Lower bounds from smaller clusters, for p μ⁺ π⁻ μ⁻

Four point charges move in continuous three-dimensional space, with H = Σ pᵢ²/2mᵢ + Σᵢ<ⱼ qᵢqⱼ/rᵢⱼ and ħ = 1. Particles 1 to 4 are p, π⁻, μ⁺, μ⁻, with charges +1, −1, +1, −1 and masses 8.88, 1.321, 1, 1 in muon masses, so that energies are in muonic hartree. Only Coulomb forces act, and nothing decays. E is the bottom of the spectrum, at zero total momentum. Labels such as 12 name groups of particles. Bound E by splitting H.

Bounds are rounded outwards (lower ones down, upper ones up), with each ν in the sums over pairs rounded down. Gaps, and percentages of them, come from the printed numbers.

If H is split into pieces, E is at least the sum of their ground energies. An attraction −g/r with kinetic energy νk²/2, where the momentum k is conjugate to the separation, has the ground energy −g²/(2ν). An isolated pair has ν = 1/mᵢ + 1/mⱼ:
attracting pairs | g | ν | energy alone
12 | 1 | 1/8.88 + 1/1.321 | −0.5750
14 | 1 | 1/8.88 + 1 | −0.4494
23 | 1 | 1/1.321 + 1 | −0.2846
34 | 1 | 2 | −0.25

Drop the repulsions (13, 24) and divide each particle's kinetic energy equally among its attractions. Rounded down, the pairs get ν₁₂ = 0.4348; ν₁₄ = 0.5563; ν₂₃ = 0.8785; ν₃₄ = 1, so E ≥ −½[1/0.4348 + 1/0.5563 + 1/0.8785 + 1/1] ≥ −3.1180. Better, particle 1 gives 0.55 to 12 and 0.45 to 14; 2 gives 0.87 to 12 and 0.13 to 23; 3 gives 0.62 to 23 and 0.38 to 34; 4 gives 0.67 to 14 and 0.33 to 34. Then ν₁₂ = 0.7205; ν₁₄ = 0.7206; ν₂₃ = 0.7184; ν₃₄ = 0.71, and E ≥ −½[1/0.7205 + 1/0.7206 + 1/0.7184 + 1/0.71] ≥ −2.7881.

At zero total momentum p₁ can be eliminated, and any combination Σcₙpₙ with cⱼ − cᵢ = 1 (and c₁ = 0) is conjugate to the separation of i and j. A semidefinite program picks
k₁₂ = p₂ + 0.347p₃ + 0.141p₄, ν₁₂ = 0.749
k₁₄ = 0.101p₂ + 0.295p₃ + p₄, ν₁₄ = 0.886
k₂₃ = −0.303p₂ + 0.697p₃ + 0.126p₄, ν₂₃ = 1.1
k₃₄ = −0.085p₂ − 0.593p₃ + 0.407p₄, ν₃₄ = 1.166
To three decimals, Σνk² is 0.867p₂² + 1.112p₃² + 1.112p₄² + 0.226p₂·p₃ + 0.226p₂·p₄ + 0.226p₃·p₄, and twice the kinetic energy is 0.87p₂² + 1.113p₃² + 1.113p₄² + 0.225p₂·p₃ + 0.225p₂·p₄ + 0.225p₃·p₄. Unrounded, the latter minus the former is positive semidefinite. So E ≥ −½[1/0.749 + 1/0.886 + 1/1.1 + 1/1.166] ≥ −2.1153.

A triple can also keep part of a repulsion. Each takes a positive part of the kinetic form, which fixes its three ν (rounded here, with their shares of the isolated values; the rest of each is spent in triples that lack that pair). Its energy is at least inf (hφ)/φ for its Hamiltonian h and any φ > 0 (Barta). Here log φ is a polynomial of 255 terms in compactified distances, and Bernstein expansions verify the infimum. With optimized shares:
124: potential −0.58/r₁₂ − 0.68/r₁₄ + 0.67/r₂₄, with ν₁₂ = 0.4624 (53%), ν₁₄ = 0.6219 (56%), ν₂₄ = 0.6056 (34%). Its pair 14 alone would have −0.3718, and the triple is above −0.37546.
123: potential −0.42/r₁₂ − 0.67/r₂₃ + 0.59/r₁₃, with ν₁₂ = 0.3987 (46%), ν₂₃ = 0.8964 (51%), ν₁₃ = 0.1597 (14%). Its pair 23 alone would have −0.2504, and the triple is above −0.25194.
234: potential −0.33/r₂₃ − 0.42/r₃₄ + 0.33/r₂₄, with ν₂₃ = 0.6125 (35%), ν₃₄ = 0.7702 (39%), ν₂₄ = 0.0350 (2.0%). Its pair 34 alone would have −0.1145, and the triple is above −0.12873.
134: potential −0.32/r₁₄ − 0.58/r₃₄ + 0.41/r₁₃, with ν₁₄ = 0.4453 (40%), ν₃₄ = 0.9806 (49%), ν₁₃ = 0.1346 (12%). Its pair 34 alone would have −0.1715, and the triple is above −0.17284.
So E ≥ −0.37546 − 0.25194 − 0.12873 − 0.17284 ≥ −0.9290.

Alternatively, keep all six forces. At each distance R of its nuclei, a hydrogen molecule's electrons lie above the clamped curve W(R), which includes 1/R and is bounded below separately. Let −ε(s) be the resulting lower bound on the nuclear motion sk²/2 + W, so that ε(0) = 1.1746. Let 2 and 4 play the molecule's electrons, with an inverse mass of at least a = 0.757, and keep only the relative motion of 1 and 3, whose inverse masses, rounded down, add up to ν = 1.1126. Scaling gives s = ν/a ≥ 1.4, and E ≥ −ε/a = −1.0118/0.757 ≥ −1.3366. Better, give a share θ of the whole potential to this molecule, with a = 0.757, and the rest to a second, of opposite charges, in which 1 and 3 play the electrons, with inverse mass b = 0.1126. What is left lets the nuclei vibrate with s = (1.1126 − 2b)/a ≥ 1.1 and (1.757 − 2a)/b ≥ 2.1. So E ≥ −1.0118θ²/a − 1.0118(1 − θ)²/b, whose maximum, near θ = 0.871, is at least −1.1636. The value ε = 1.0118 isn't set by the well, but is all that is proved about W beyond R = 170.

From above, 200 correlated Gaussians give E ≤ −0.8291, in ball arithmetic. Relative to that energy:
pieces | E ≥ | gap | seconds
pairs, equal shares | −3.1180 | 276% | –
pairs, tuned shares | −2.7881 | 236% | –
pairs, mixed momenta | −2.1153 | 155% | 0.04
triples | −0.9290 | 12% | 81
one hydrogen molecule | −1.3366 | 61% | –
two hydrogen molecules | −1.1636 | 40% | –
Thus −0.9290 ≤ E ≤ −0.8291, from the row for triples. Triples close 92% of the gap that pairs leave.

The rest is uncertified. The triples' own trial energies add up to −0.9220, so up to about 7.0% of their gap comes from bounding them, and the rest from the splitting. With the repulsions dropped, the best triples would give about −2.05. In the Gaussian state the repulsion is 0.260 (13) and 0.271 (24), or 41% of the pairs' gap of 1.2862. Each triple's mean in that state exceeds its bound. The last column is the loss, relative to |E|, of the best splitting without that triple and its copies.
triple | mean | excess, over all copies | loss without it
124 | −0.34705 | 0.02841 | 28%
123 | −0.22752 | 0.02442 | 25%
234 | −0.10432 | 0.02441 | 13%
134 | −0.15027 | 0.02257 | 16%

The relaxations' optimal ⟨1/r⟩, beside the Gaussian state's:
pairs | coupling | pairs' optimum | triples' optimum | Gaussians
12 | −1 | 1.34 | 0.88 | 1.06
13 | +1 | dropped | 0.30 | 0.260
14 | −1 | 1.13 | 0.61 | 0.361
23 | −1 | 0.909 | 0.46 | 0.287
24 | +1 | dropped | 0.28 | 0.271
34 | −1 | 0.858 | 0.47 | 0.480